Onsager's bound for 55 ions in a round harmonic trap

55 classical point ions move in three dimensions: 40 of kind A (charge q = 3, stiffness s = 1) and 15 of kind B (charge q = 1, stiffness s = 4). A pair at distance r has the energy qq′/r, and the trap gives each particle qsρ²/2, where ρ is its distance from the centre. A charge 4 of the same sign is fixed at the centre. Enclose the lowest energy E₀.

Bounds are rounded outwards (lower ones down, upper ones up). Percentage gaps come from the printed bounds.

Onsager's idea is to smear each charge over a ball of radius a. By Newton's theorem that can only lower the repulsions, and it adds the self-energy 3q²/(5a). The result is a charged fluid, whose energy is convex in its density, so it can't lie below the fluid's equilibrium.

The fluid. A layer that encloses the charge y balances at ρ³ = y/s, and adds (3/2)(sy²)^(1/3) per unit charge, whose integral is 0.9(sy⁵)^(1/3). Stiffer kinds lie inside, with empty gaps between them.
kind | y | ρ | energy
B | 4 to 19 | 1 to 1.681 | 178.879
A | 19 to 139 | 2.668 to 5.18 | 3235.106
The total is 3413.985.

Smearing also raises a particle's trap energy by (3/10)qsa². The two costs are least at a³ = q/s, when the ball has the fluid's density, and then total 0.9q²/a. The table uses the unrounded a.
kind | a | cost each | cost in all
A | 1.4422 | 5.61623 | 224.649
B | 0.63 | 1.42866 | 21.430
Subtracting 246.079 gives E₀ ≥ 3167.90.

The best of 300 numerical descents gives 3167.90 ≤ E₀ ≤ 3173.78. Its particles lie at these ρ:
kind | fluid | crystal | 2a | median distance to the nearest particle of any kind
A | 2.67–5.18 | 40 at 4.08–4.12 | 2.88 | 2.28
B | 1.00–1.68 | 15 at 1.32–1.33 | 1.26 | 1.18

Overlapping balls account for 17.1% of the gap (uncertified, from unrounded values): 114 AA pairs within 2.88, the closest at 2.25 (17.1%) and 21 BB pairs within 1.26, the closest at 1.11 (under 0.1%). The rest is the smeared crystal's energy above the fluid's. Relative to the correlation energy, 240.2, by which the crystal undercuts the 3413.985 of the fluid, the gap is 2.4%. Other shapes, each at its best size, do no better:
smearing | lower bound | gap
hollow spheres | 3155.6 | 7.6%
Gaussian clouds | 3159.5 | 5.9%
balls of one radius, 1.277 | 3149.7 | 10%

By the virial theorem the trap holds a third of E₀, so in any ground state its energy is between 1055.96 and 1057.93.